The low levels of an electron and 5 charges in a centred flattened tetrahedron

Centre 1 (charge 8) is at (0,0,0); centres 2,3 (charge −0.5) are at height z = 0.7, 2.4 from the z axis, at azimuths 0° and 180°; centres 4,5 (charge −0.5) are at height z = −0.7, 2.4 from the z axis, at azimuths 90° and 270°. They are held fixed. An electron in ℝ³, at distances r₁, …, r₅ from them, has H = −½Δ − 8/r₁ + 0.5/r₂ + 0.5/r₃ + 0.5/r₄ + 0.5/r₅ in atomic units. Which levels lie below −2, and in what order?

Bounds are rounded outwards (lower ones down, upper ones up). Gaps come from the printed bounds.

The point group D₂d makes the sites within {2–5} equivalent. Its 5 symmetry sectors are named here by a function that belongs to each, about the centroid, (s) being the invariant one; (x,y) is 2-fold. The second level of (s) is called 2(s). One s orbital on each of the 5 sites spans 2×(s), (x,y) and (z), and the 15 p orbitals span 2×(s), 4×(x,y), 3×(z), (xy) and (xyz).

Charge 8 alone has shells at −32, −8 and −32/9, and the others add 0.800 at its site. First-order perturbation theory within each shell is uncertified, and its states, described in brackets, needn't resemble the true ones. Matched to each sector's levels by rank, it puts 1(s) (1s) near −31.20, 1(z) (2p) near −7.209, 2(s) (2s) near −7.200, 1(x,y) (2p) near −7.195, 3(s) (mostly 3d) near −2.818, 2(z) (mostly 3p) near −2.817, 2(x,y) (mostly 3d) near −2.784, 1(xy) (3d) near −2.750, 4(s) (mostly 3s) near −2.725, 3(x,y) (mostly 3p) near −2.723 and 3(z) (mostly 3d) near −2.705.

By Birman–Schwinger, the levels below −(2)²/2 are as many as the eigenvalues above 2 of Σ ZᵢPᵢₙ/n, where Zᵢ is site i's charge and Pᵢₙ projects on its shell n of Sturmians (hydrogen orbitals with exponent 2) in the inner product of −½Δ + 2. Past shell N, 0 ≤ 1/n ≤ 1/(N+1). The count is largest with 1/(N+1) for the charge 8 and 0 for the negative ones, and smallest the other way round. The larger count is finite once 8/(N+1) < 2, from N = 4 on. Interval arithmetic gives these numbers of levels in each sector, and of states in all:
N | (s) | (x,y) | (z) | (xy) | others | states | time
2 | ≥2 | ≥1 | ≥1 | ≥0 | ≥0 | ≥5 | 20 ms
3 | ≥4 | ≥3 | ≥3 | ≥1 | ≥0 | ≥14 | 30 ms
4 | 4 | 3 | 3 | 1 | 0 | 14 | 60 ms
So exactly 14 states, not counting spin, lie below −2.

Moving the exponent from 2 until a count changes encloses each level E.
level | N=4 (0.3 s) | N=8 (1.1 s) | N=11 (6.0 s) | functions | last gap/(−E)
1(s) | [−32.1, −28.8] | [−32.0, −30.2] | [−31.9, −30.6] | 368 | 4%
2(s) | [−7.93, −6.43] | [−7.35, −6.87] | [−7.33, −6.98] | 368 | 5%
3(s) | [−3.45, −2.51] | [−2.99, −2.74] | [−2.878, −2.780] | 368 | 4%
4(s) | [−3.16, −2.33] | [−2.85, −2.58] | [−2.79, −2.63] | 368 | 6%
1(x,y) | [−7.97, −6.46] | [−7.62, −7.01] | [−7.41, −7.11] | 631 | 4%
2(x,y) | [−3.40, −2.48] | [−2.98, −2.72] | [−2.88, −2.76] | 631 | 4%
3(x,y) | [−3.18, −2.33] | [−2.90, −2.59] | [−2.84, −2.65] | 631 | 7%
1(z) | [−8.00, −6.47] | [−7.64, −7.02] | [−7.42, −7.12] | 365 | 4%
2(z) | [−3.34, −2.45] | [−2.98, −2.69] | [−2.94, −2.75] | 365 | 7%
3(z) | [−3.28, −2.38] | [−2.92, −2.64] | [−2.79, −2.68] | 365 | 4%
1(xy) | [−3.32, −2.44] | [−2.95, −2.69] | [−2.822, −2.732] | 269 | 3%
Of 43 pairs of levels in different sectors, these columns order 22, 22 and 22. N = 11 proves 1(s) < (1(z), 1(x,y), 2(s), not fully ordered) < (2(z), 2(x,y), 3(s), 3(x,y), 1(xy), 4(s), 3(z), not fully ordered).

The counts are also what Lehmann's method needs. If (H−λ)(H+2) is negative on the span of m independent trial functions of a sector, the top m of its counted levels lie above λ. With Ritz's upper bounds, even-tempered s, p, d and f Gaussians of that symmetry give
1(s) in [−31.2014, −31.1999], 2(s) in [−7.2016, −7.1999], 3(s) in [−2.8248, −2.8203] and 4(s) in [−2.7361, −2.7304] (154 functions, 11 s);
1(x,y) in [−7.19605, −7.19535], 2(x,y) in [−2.7894, −2.7852] and 3(x,y) in [−2.7330, −2.7290] (184 functions, 27 s);
1(z) in [−7.20984, −7.20910], 2(z) in [−2.8239, −2.8191] and 3(z) in [−2.7144, −2.7097] (135 functions, 11 s);
1(xy) in [−2.7543, −2.7500] (54 functions, 6.5 s).
Taking the better of each pair of bounds, 1(s) < 1(z) < 2(s) < 1(x,y) < (3(s), 2(z), overlapping) < 2(x,y) < 1(xy) < (4(s), 3(x,y), overlapping) < 3(z).

The first excitation, to 1(z), costs between 23.9 and 24.0. Among the pairs of levels in different sectors that the first-order estimate orders, these bounds confirm 41 and reverse none.

With all lengths times 1.5, N = 11 gives 1(s) in [−32.0, −30.6], 1(z) in [−7.81, −7.30], 2(s) in [−7.58, −7.21], 1(x,y) in [−7.81, −7.29], 3(s) in [−3.19, −2.98], 2(z) in [−3.17, −2.96], 2(x,y) in [−3.19, −2.98], 1(xy) in [−3.18, −2.97], 4(s) in [−3.10, −2.88], 3(x,y) in [−3.13, −2.89] and 3(z) in [−3.15, −2.92]. These enclosures don't show that any pair changes order.